Hydrogen in a hard sphere with a square-planar field

In atomic units and without spin, H = ½p² − 1/r + 10(x⁴ − 6x²y² + y⁴) in the continuum ball r < 1, with ψ = 0 at its wall. Enclose E, the lowest level with L_z ≡ 0 mod 4, odd parity in y and odd parity in z. Levels are counted within that sector.

Bounds are rounded outwards (lower ones and floors down, upper ones up). Gaps come from the printed numbers.

Split off U = 10(x⁴ − 6x²y² + y⁴), which is at least −10 in the ball. The rest separates, and local energies bound its first levels:
level | orbital (m) | at least | with U = −10
1 | 6h (4) | 42.37 | 32.37
2 | 8k (4) | 66.62 | 56.62
3 | 7h (4) | 82.40 | 72.40

Try f = r⁵(1 − r)Y(5, 4), where Y(ℓ, m) are normalized spherical harmonics with Condon–Shortley signs, taken real and going as sin mφ.
  (x⁴ − 6x²y² + y⁴)Y(5, 4) = r⁴[(8√29393/4199)Y(9, 8)], and ⟨r⁴⟩ = 455/969.
With ⟨½p²⟩ = 105/2 and ⟨1/r⟩ = 5/4, E ≤ 52.5 − 1.25 ≤ 51.25, and the variance is 1721. Temple's bound E ≥ ⟨H⟩ − variance/(ρ − ⟨H⟩) needs a floor ρ under level 2 but above ⟨H⟩, and 56.62 is one.

To raise it, replace U by sU − 10(1 − s), so that every level rises with s. A floor ρ for one level then stays valid at larger s. There, each negative root of (H − ρ)v = μ(H − ρ)²v in a basis gives a floor ρ + 1/μ for one of the levels below (Lehmann). With 100 polynomials, and each s chosen beforehand from their Ritz values:
s | floor used | new floors, from level 1 | seconds, given the matrices
1 | 72.40 for level 3 | 42.34, 66.59 | 0.004
With ρ = 66.59 as the floor for level 2, the single function f gives E ≥ 51.250 − 1721/15.34 ≥ −61. Four orthogonal functions, each normalized, do better:
function | row of H | row of H² | coefficient
r⁵(1 − r)Y(5, 4) | 51.250, 24.924, 1.656, 0 | 4347.51, 8158.44, 331.29, 173.02 | 100
r⁵(1 − r)(r − 13/16)Y(5, 4) | 24.924, 113.878, 1.093, 1.157 | 8158.44, 28492.33, 420.07, 623.65 | −29
r⁹(1 − r)Y(9, 8) | 1.656, 1.093, 125.350, 65.293 | 331.29, 420.07, 27696.34, 50621.03 | −2
r⁹(1 − r)(r − 7/8)Y(9, 8) | 0, 1.157, 65.293, 250.536 | 173.02, 623.65, 50621.03, 155232.39 | 1
That mixture has ⟨H⟩ ≈ 463600.244/10846 ≈ 42.744, ⟨H²⟩ ≈ 20096375.58/10846 ≈ 1852.88 and variance 25.8, so 41.6 ≤ E ≤ 42.8.

Lehmann's lower bound is Temple's for the best mixture. Here it and Ritz's upper bound use polynomials in r, x, y and z that vanish at the wall, and Δ ≈ 24.2 is the distance to level 2.
degree | functions | Lehmann from 56.62 | Lehmann from 66.59 | Ritz | gap/Δ | seconds, given the matrices
6 | 1 | −270 | −61 | 52 | 4.7 | 0.003
7 | 2 | 40.8 | 41.67 | 42.55 | 0.036 | 0.003
8 | 4 | 42.18 | 42.27 | 42.39 | 0.0050 | 0.003
9 | 6 | 42.25 | 42.304 | 42.378 | 0.0031 | 0.003
10 | 10 | 42.284 | 42.328 | 42.360 | 0.0013 | 0.003
12 | 20 | 42.34842 | 42.348486 | 42.348575 | 3.7e-6 | 0.003
14 | 35 | 42.348472 | 42.348517 | 42.348565 | 2.0e-6 | 0.004
16 | 56 | 42.34855882 | 42.348558873 | 42.348558941 | 2.8e-9 | 0.005

The best function has ⟨x⁴ − 6x²y² + y⁴⟩ ≈ −0.00551 (f has 0), and its largest weights are 0.99948 on Y(5, 4), 5.1e-4 on Y(9, 8), 5.3e-7 on Y(7, 4) and 1.1e-7 on Y(13, 12) (uncertified).

Scaling the applied field:
factor | steps in s | level 2's floor before | after | lower | upper
0.1 | 0 | 65.62 | 65.62 | 42.3758 | 42.3759
0.3 | 1 | 63.62 | 66.62 | 42.3736 | 42.3737
0.7 | 1 | 59.62 | 66.60 | 42.3625 | 42.3627
1 | 1 | 56.62 | 66.59 | 42.3485 | 42.3486
1.3 | 1 | 53.62 | 66.56 | 42.3295 | 42.3296